Three proposed lower bounds for Rb⁸⁺

In atomic units and in the continuum, 29 electrons around a fixed charge 37 have H = Σ (pᵢ²/2 − 37/rᵢ) + Σ 1/rᵢⱼ, with 406 pairs. E is the lowest energy.
Test these claims.
(a) Bazley's projection gives a pair a repulsion of at least 592/35, from ⟨r₁₂⟩ = 35/592. With 406 pairs added to the bare shells, E ≥ −(1369/2)·(2 + 8/4 + 18/9 + 1/16) + 406·592/35.
(b) The repulsion is at least the Hartree energy, and so at least its tangent at a cloud with potential 29(1/r − 7.4/(e^(7.4r) − 1)), whose self-energy is below 29²·7.4/7. The screened levels sum to at least −2163.4, so E ≥ −2163.4 − 29²·7.4/7.
(c) The shells up to n hold about 2n³/3 electrons and each full one binds by 37², so E ≥ −37²·43.5^(1/3).

Final and intermediate bounds are rounded outwards (lower ones down, upper ones up) unless marked otherwise, with their coefficients rounded in the safe direction. Gaps come from the printed bounds.

1. A trial state. For this bound, take the filling 1s² 2p⁶ 2s² 3d¹⁰ 3s² 3p⁶ 4s¹, which needn't be the atom's own. Average over determinants and drop exchange. By Newton's theorem each pair repels by at most ⟨1/r⟩ of its later member, so each subshell sees a point charge Z* and can be hydrogenic. Within a nodeless one there is a further factor 1 − C(4n, 2n)/16ⁿ, at most 5/8 for 1s, 0.73 for 2p and 0.78 for 3d. Some combination of hydrogenic 1s, 2s, 3s and 4s is orthogonal to the 1s, 2s and 3s already chosen, and serves as 4s with energy at most −Z*²/32; likewise for 2s, 3s and 3p.
1s²: Z* = 37 − 5/16 = 36.6875, energy −2·36.6875²/2 ≤ −1345
2p⁶: Z* = 37 − 2 − 2.5·0.73 = 33.175, energy −6·33.175²/8 ≤ −825
2s²: Z* = 37 − 8 − 0.5 = 28.5, energy −2·28.5²/8 ≤ −203
3d¹⁰: Z* = 37 − 10 − 4.5·0.78 = 23.49, energy −10·23.49²/18 ≤ −306
3s²: Z* = 37 − 20 − 0.5 = 16.5, energy −2·16.5²/18 ≤ −30
3p⁶: Z* = 37 − 22 − 2.5 = 12.5, energy −6·12.5²/18 ≤ −52
4s¹: Z* = 37 − 28 = 9, energy −9²/32 ≤ −2.5
The sum is −2763.5, and rounding up, E ≤ −2763.

2. A bound that holds. The bare shells give −(1369/2)·(2 + 8/4 + 18/9 + 1/16) ≥ −4150. Let v = δ/(e^(δr) − 1). Lowering the centrifugal 1/r² to v² + δv makes −37v solvable (Eckart), with levels −(37/n − nδ/2)²/2 for all ℓ < n. Once n²δ ≥ 74 a level counts as 0, which is higher. Their filled sum is at least
S = −(37 − δ/2)² − 4(37/2 − δ)² − 9(37/3 − 3δ/2)² = −4107 + 518δ − 49δ²/2, if δ ≥ 37/8, which unbinds n = 4 and leaves 1 of the 29 at zero energy.
A cloud with potential Q(1/r − v) turns p²/2 − 37/r into Q/37 of the screened operator plus 1 − Q/37 of the bare one, and each is filled separately. The kernel (1 − e^(−μr))/r < 1/r is positive definite, and completing its square about a potential u(r)/r with u(0) = 0 gives Σ 1/rᵢⱼ ≥ Σ u(rᵢ)/rᵢ − ½∫(u′² + u″²/μ²)dr − 29μ/2. For u = Q(1 − rv) the integral term is Q²(δ + δ³/(5μ²))(15 − π²)/36, and (15 − π²)/36 < 1/7. The rows show the best Q from a scan of integers, and one other.
Q = 29, μ = 1.5δ: E ≥ (29/37)S − (8/37)·4150 − (841/7 + 841/(35·1.5²) + 29·1.5/2)δ ≥ −4117 + 253.4δ − 19.21δ², at least −3282 for δ = 6.6.
Q = 32, μ = 1.6δ: E ≥ (32/37)S − (5/37)·4150 − (1024/7 + 1024/(35·1.6²) + 29·1.6/2)δ ≥ −4113 + 267.0δ − 21.19δ², at least −3272 for δ = 6.3.

3. The claims.
(a) comes to 2717 (rounded down), and is false: the trial state lies at least 5480 below it. The projection only counts pairs with both electrons in 1s, and at most one of the 406 is there.
(b) comes to about −3052, which the bounds here don't decide. The argument fails. The Hartree energy counts 29²/2 pairs where there are 406, and knows nothing of exchange or correlation. Step 2 pays for that through μ.
(c) comes to −4815 (rounded down), and is sound. The shells up to n hold n(n + 1)(2n + 1)/3, which is more, so the estimate errs on the safe side: exact filling gives −(1369/2)·(2 + 8/4 + 18/9 + 1/16) ≥ −4150.

Result: −3272 ≤ E ≤ −2763. Relative to the trial state's total binding, 2763, the gaps are 18.4% (Onsager) and 74.3% (claim (c)).